Anisotropic intensity-dependent Rabi model with a Kerr term: which of two sectors lies lower

A doublet (σz = ±1, σ₊ = σ₋† = |↑⟩⟨↓|) couples to an untruncated oscillator a. In units of a's quantum,
H = a†a + σz + 0.02a†²a² + 0.25(a√(a†a)σ₊ + √(a†a)a†σ₋) + 0.1(√(a†a)a†σ₊ + a√(a†a)σ₋).
E₁ is the lowest energy among the states that H connects to |0,↓⟩ (no quanta), and E₂ the same for |0,↑⟩. Enclose E₂ − E₁.

Bounds are rounded outwards (lower ones down, upper ones up), and pivots are rounded down. Gaps come from the printed numbers.

First sector. a√(a†a)σ₊ annihilates |0,↓⟩, and √(a†a)a†σ₊ and √(a†a)a†σ₋ alternately generate |0,↓⟩, |1,↑⟩, |2,↓⟩, |3,↑⟩, |4,↓⟩, …. In this chain d(n) = ⟨n|H|n⟩ and β(n) = ⟨n−1|H|n⟩², counting sites from 0.
|2j,↓⟩: d(2j) = 2j − 1 + 0.02(2j)(2j−1) = 0.08j² + 1.96j − 1, β(2j) = 0.0625(2j)².
|2j+1,↑⟩: d(2j+1) = (2j+1) + 1 + 0.02(2j+1)(2j) = 0.08j² + 2.04j + 2, β(2j+1) = 0.01(2j+1)².
Thus d = −1, 2, 1.04, 4.12, 3.24, 6.4, 5.6, 8.84, … and β = 0, 0.01, 0.25, 0.09, 1, 0.25, 2.25, 0.49, ….

Second sector. a√(a†a)σ₋ annihilates |0,↑⟩, and √(a†a)a†σ₋ and √(a†a)a†σ₊ alternately generate |0,↑⟩, |1,↓⟩, |2,↑⟩, |3,↓⟩, |4,↑⟩, ….
|2j,↑⟩: d(2j) = 2j + 1 + 0.02(2j)(2j−1) = 0.08j² + 1.96j + 1, β(2j) = 0.01(2j)².
|2j+1,↓⟩: d(2j+1) = (2j+1) − 1 + 0.02(2j+1)(2j) = 0.08j² + 2.04j, β(2j+1) = 0.0625(2j+1)².
Thus d = 1, 0, 3.04, 2.12, 5.24, 4.4, 7.6, 6.84, … and β = 0, 0.0625, 0.04, 0.5625, 0.16, 1.5625, 0.36, 3.0625, ….

In the first sector, ψ = (20, −1) has Σψ² = 401 and Σdψ² = −400 + 2 = −398, and the links subtract 2(20√0.01) ≥ 4, so ⟨H⟩ ≤ (−398 − 4)/401 ≤ −1.002. For any weight q > 0, a link can lower the energy by at most qψ(n)² + (β/q)ψ(n−1)², by a completed square. So H ≥ diag R, with R(n) = d(n) − q(n) − β(n+1)/q(n+1) and q(0) = 0. In the second sector, q(2j) = 0.625(2j) and q(2j+1) = 0.625(2j+1) give
R(2j) = 0.08j² + 1.96j + 1 − 0.625(2j) − 0.1(2j+1) = 0.08j² + 0.51j + 0.9,
R(2j+1) = 0.08j² + 2.04j − 0.625(2j+1) − 0.016(2j+2) = 0.08j² + 0.758j − 0.657.
Beyond site 3, R(n) ≥ R(5) = 1.179 ≥ x = −0.074, so there the pivots of H − x, eliminated inwards by p(n) = d(n) − x − β(n+1)/p(n+1), are at least q(n). From q(4) = 2.5, rounding down:
p(3): 2.194 − 0.16/2.5 → 2.13
p(2): 3.114 − 0.5625/2.13 → 2.849
p(1): 0.074 − 0.04/2.849 → 0.059
p(0): 1.074 − 0.0625/0.059 → 0.014
All are positive, so E₂ ≥ −0.074 > −1.002 ≥ E₁.

Conversely, for E₂, ψ = (12, −50, 4, −1) has Σψ² = 2661 and Σdψ² = 144 + 48.64 + 2.12 = 194.76, and the links subtract 2(600√0.0625 + 200√0.04 + 4√0.5625) ≥ 386, so ⟨H⟩ ≤ (194.76 − 386)/2661 ≤ −0.071. For E₁, q(2j) = 2j and q(2j+1) = 2j+1 give
R(2j) = 0.08j² + 1.96j − 1 − 2j − 0.01(2j+1) = 0.08j² − 0.06j − 1.01,
R(2j+1) = 0.08j² + 2.04j + 2 − (2j+1) − 0.0625(2j+2) = 0.08j² − 0.085j + 0.875.
Beyond site 3, R(n) ≥ R(4) = −0.81 ≥ x = −1.005, and from q(4) = 4:
p(3): 5.125 − 1/4 → 4.875
p(2): 2.045 − 0.09/4.875 → 2.026
p(1): 3.005 − 0.25/2.026 → 2.881
p(0): 0.005 − 0.01/2.881 → 0.001
Hence 0.928 ≤ E₂ − E₁ ≤ −0.071 + 1.005 = 0.934.

With more digits, and the two gaps' sum relative to the splitting of about 0.931:
last site kept | E₁ | E₂ | both gaps/splitting | decided | time
1 | [−1.00348, −1.00332] | [−0.090, −0.059] | 0.033 | yes | 5 ms
2 | [−1.0034731, −1.0034708] | [−0.0725, −0.0712] | 0.0014 | yes | 7 ms
3 | [−1.003472204, −1.003472137] | [−0.072330, −0.072293] | 4.0e-5 | yes | 6 ms
So 0.931142 ≤ E₂ − E₁ ≤ 0.931180 from the last row, against 1 without the coupling. The last row's upper states have ⟨a†a⟩ ≈ 0.00135 and ⟨σz⟩ ≈ −0.998, against ⟨a†a⟩ ≈ 0.954 and ⟨σz⟩ ≈ −0.888 (uncertified).

With the couplings scaled by λ:
λ | E₂ − E₁
0.25 | [0.995, 0.996]
0.5 | [0.982, 0.983]
0.75 | [0.960, 0.961]
1 | [0.931, 0.932]
1.25 | [0.894, 0.895]
1.5 | [0.852, 0.853]
2 | [0.749, 0.750]